Critical couplings of the square well in four dimensions, from Birman–Schwinger traces

In the continuum in four dimensions, H = −∇² − g v(r) (ħ = 1, mass ½), with v(r) = 1 for r < 1 and v = 0 beyond. Bound states with ℓ = 0 appear at couplings g₁ < g₂ < …. Bound the first two from the sums Tₙ = Σⱼ gⱼ⁻ⁿ, then repeat for ℓ = 1 and for ℓ = 2.

Bounds are rounded outwards (lower ones down, upper ones up). Percentages come from the printed numbers.

At zero energy the radial function is f, with f″ + 3f′/r = −g v f and f(0) = 1. It joins 1/r² at r = 1 when the Jost function D(g) = f(1) + f′(1)/2 vanishes. In f = Σ(−g)ⁿfₙ, with f₀ = 1, the step from v fₙ to fₙ₊₁ turns r^p into r^(p+2)/((p + 2)(p + 4)). With D = Σ(−g)ⁿdₙ, so that dₙ₊₁ = ∫₀¹ r v fₙ dr/2:

v f₀ = 1
f₁ = r²/8
d₁ = 1/4 = 0.25
v f₁ = r²/8
f₂ = r⁴/192
d₂ = 1/64 = 0.015625
v f₂ = r⁴/192
f₃ = r⁶/9216
d₃ = 1/2304 ≈ 0.0004340278
v f₃ = r⁶/9216
f₄ = r⁸/737280
d₄ = 1/147456 ≈ 6.781684×10⁻⁶
d₅ = 1/14745600

Decimals are shown rounded, and later steps use unrounded values. D is the determinant Π(1 − g/gⱼ) of a positive kernel, so T₁ = d₁, T₂ = d₁T₁ − 2d₂, and so on by Newton's identities:

T₂ = 1/16 − 1/32 = 1/32 = 0.03125
T₃ = 1/128 − 1/256 + 1/768 = 1/192 ≈ 0.005208333
T₄ = 1/768 − 1/2048 + 1/9216 − 1/36864 = 11/12288 ≈ 0.0008951823
T₅ ≈ 0.0001546224

Positivity means Tₙ^(−1/n) < g₁ < Tₙ₋₁/Tₙ. By Bonferroni's inequalities, the first zero of D cut off at order n is a lower bound for odd n and an upper one for even n. A validated node count gives 5.783185 < g₁ < 5.783186, and brackets give each printed bound's relative error, from the middle of that interval.

n | Tₙ^(−1/n) | Tₙ₋₁/Tₙ | zero at order n
1 | 4.00 (31%) | none | 4.00 (31%)
2 | 5.65 (2.3%) | 8.00 (38%) | 8.00 (38%)
3 | 5.768 (0.26%) | 6.00 (3.7%) | 5.719 (1.1%)
4 | 5.7812 (0.034%) | 5.819 (0.62%) | 5.7872 (0.069%)
5 | 5.78289 (0.0051%) | 5.7895 (0.11%) | 5.78302 (0.0029%)

Four traces also define a 2×2 Ritz problem, (T₁ − gT₂)(T₃ − gT₄) = (T₂ − gT₃)², or g² − 72g + 384 = 0. Its roots G₁ ≈ 5.80066 and G₂ ≈ 66.199 give g₁ ≤ 5.801, 2.0 times closer than T₃/T₄, and g₂ ≤ 66.2. Taking G₂⁻⁴ ≈ 5.21×10⁻⁸ out of T₄ raises that trace's bound from 5.781255 to g₁ ≥ 5.781339, which removes 4.4% of its error. Taking G₁⁻² ≈ 0.029720 out of T₂ gives g₂ ≥ 25.5, which is 16% below the node count's g₂ ≈ 30.471.

For ℓ = 1, the divisor is (p + 2)(p + 6) and D = f(1) + f′(1)/4:
v f₀ = 1
f₁ = r²/12
d₁ = 1/8 = 0.125
v f₁ = r²/12
f₂ = r⁴/384
d₂ = 1/192 ≈ 0.005208333
v f₂ = r⁴/384
f₃ = r⁶/23040
d₃ = 1/9216 ≈ 0.0001085069
v f₃ = r⁶/23040
f₄ = r⁸/2211840
d₄ = 1/737280 ≈ 1.356337×10⁻⁶
T₂ = 1/64 − 1/96 = 1/192 ≈ 0.005208333
T₃ = 1/1536 − 1/1536 + 1/3072 = 1/3072 ≈ 0.0003255208
T₄ = 1/24576 − 1/36864 + 1/73728 − 1/184320 = 1/46080 ≈ 0.00002170139
Then g² − 144g + 1920 = 0, so 14.651 ≤ g₁ ≤ 14.87 and, from T₂, 38.2 ≤ g₂ ≤ 129.2.

For ℓ = 2, the divisor is (p + 2)(p + 8) and D = f(1) + f′(1)/6:
v f₀ = 1
f₁ = r²/16
d₁ = 1/12 ≈ 0.08333333
v f₁ = r²/16
f₂ = r⁴/640
d₂ = 1/384 ≈ 0.002604167
v f₂ = r⁴/640
f₃ = r⁶/46080
d₃ = 1/23040 ≈ 0.00004340278
v f₃ = r⁶/46080
f₄ = r⁸/5160960
d₄ = 1/2211840 ≈ 4.521123×10⁻⁷
T₂ = 1/144 − 1/192 = 1/576 ≈ 0.001736111
T₃ = 1/6912 − 1/4608 + 1/7680 = 1/17280 ≈ 0.00005787037
T₄ = 1/207360 − 1/221184 + 1/276480 − 1/552960 = 7/3317760 ≈ 2.109857×10⁻⁶
Then g² − 240g + 5760 = 0, so 26.23 ≤ g₁ ≤ 27.05 and, from T₂, 52.0 ≤ g₂ ≤ 213.

In these two cases node counts give g₁ ≈ 14.682 and 26.375, and g₂ ≈ 49.218 and 70.850, so g₂/g₁ goes from 5.27 to 3.35 and 2.69. Bargmann's 1/T₁ now falls short of g₁ by 46% and 55%, and T₂^(−1/2) by 5.6% and 9.0%. These intervals don't order the second ℓ = 0 level and the first ℓ = 2 level, which the node count puts at g ≈ 30.471 and 26.375.